Lowest level of a nonomino with attractive walls

A B · C · ·
D E F G H I

In the union of these 9 unit squares, a particle has the energy ∫|∇ψ|² + ∮αψ², so that ∂ψ/∂n + αψ = 0 on the boundary. Here α = −1.5 on every wall. Bound the lowest eigenvalue λ, in the continuum. Also bound s = ∫ψ² over the walls with α = −1.5, for the normalized ground state.

Bounds are rounded outwards (lower ones down, upper ones up). Gaps and the bounds on s come from the printed numbers.

A constant ψ gives λ ≤ (−1.5×18)/9 = −3. Along a straight run of squares, the energy per unit probability is at least the lowest level of an interval with the same length and end coefficients.

direction | runs | length | α at the ends | level ≥
along x | AB | 2 | −1.5, −1.5 | −2.6303
along x | C | 1 | −1.5, −1.5 | −3.9219
along x | DEFGHI | 6 | −1.5, −1.5 | −2.2512
along y | AD, BE, CG | 2 | −1.5, −1.5 | −2.6303
along y | F, H, I | 1 | −1.5, −1.5 | −3.9219

No square's two runs are cheaper than C's, so slicing gives λ ≥ −6.5522.

From above, try a piecewise bilinear ψ with these corner values:

 0  0  0  2  2  ·  ·
 0  0  0  0  1  4 18
 0  0  0  0  1  4 18

Summed over A to I, ∫|∇ψ|² = (0 + 0 + 16 + 0 + 0 + 0 + 6 + 54 + 1176)/6 = 626/3 and ∫ψ² = (0 + 0 + 64 + 0 + 0 + 0 + 12 + 252 + 4944)/36 = 1318/9. The integral of ψ² is 1862/3 where α = −1.5. So λ ≤ −6501/1318 ≤ −4.932.

Hersch's method gives each shared edge its own number p, and adds p∫ψ² over that edge to the energy on one side and −p∫ψ² on the other, which changes nothing in total. Each square then separates into intervals with these Robin coefficients at their ends (α at walls), and λ is at least the lowest square's level. The table gives each interval's two coefficients and its ground state, with rounded constants and coordinates measured within the square, and adds up the exact levels, each rounded down.

square | x ends: ground state | y ends: ground state | level ≥
A | (−1.5, −0.9): cosh(1.78(1−x) − 0.56) | (−0.6, −1.5): cosh(1.72y − 0.37) | −3.1770 − 2.9441 = −6.1211
B | (0.9, −1.5): cosh(1.54x + 0.67) | (−1.4, −1.5): cosh(1.94y − 0.91) | −2.3615 − 3.7627 = −6.1242
C | (−1.5, −1.5): cosh(1.98x − 0.99) | (1.5, −1.5): exp(1.5y) | −3.9219 − 2.2500 = −6.1719
D | (−1.5, −1.3): cosh(1.90(1−x) − 0.84) | (−1.5, 0.6): cosh(1.56(1−y) + 0.41) | −3.6197 − 2.4338 = −6.0535
E | (1.3, −1.9): cosh(1.92x + 0.83) | (−1.5, 1.4): cosh(1.51(1−y) + 1.7) | −3.6705 − 2.2662 = −5.9367
F | (1.9, −1.5): sinh(1.48x + 1.0) | (−1.5, −1.5): cosh(1.98y − 0.99) | −2.1931 − 3.9219 = −6.1150
G | (1.5, −1.5): exp(1.5x) | (−1.5, −1.5): cosh(1.98y − 0.99) | −2.2500 − 3.9219 = −6.1719
H | (1.5, −1.5): exp(1.5x) | (−1.5, −1.5): cosh(1.98y − 0.99) | −2.2500 − 3.9219 = −6.1719
I | (1.5, −1.5): exp(1.5x) | (−1.5, −1.5): cosh(1.98y − 0.99) | −2.2500 − 3.9219 = −6.1719

Hence λ ≥ −6.1719, set by C, G, H and I. Subdividing tightens this. Each row below uses the optimal p on its grid for the lower bound, and Rayleigh–Ritz with piecewise biquadratic functions for the upper one. Graded parts grow as 1:3:5:… from both ends.

parts per side | numbers p | functions | lower | upper | gap/(−upper) | time
1 | 9 | 55 | −6.1719 | −6.1555 | 0.27% | 5 ms
2 equal | 54 | 181 | −6.1711 | −6.1684 | 0.044% | 10 ms
4 graded | 252 | 649 | −6.17071 | −6.17020 | 0.0083% | 20 ms
8 graded | 1080 | 2449 | −6.170602 | −6.170536 | 0.0011% | 80 ms
16 graded | 4464 | 9505 | −6.170573 | −6.170560 | 0.00021% | 0.3 s

If α = −1.5 is changed to β, the old ground state shows that the new level is at most −6.170560 + (β + 1.5)s.

β | lower | upper | hence
−2.25 | −11.864 | −11.863 | s ≤ 7.60
−1.65 | −7.1607 | −7.1606 | s ≤ 6.61
−1.35 | −5.2520 | −5.2518 | s ≥ 6.12
−0.75 | −2.2645 | −2.2643 | s ≥ 5.20

The best biquadratic trial state has s = 6.36, with 46.3% along the right of I, 25.9% along the bottom of DEFGHI, 25.8% along the top of HI, 1.0% along the top of C and 1.0% along the other six.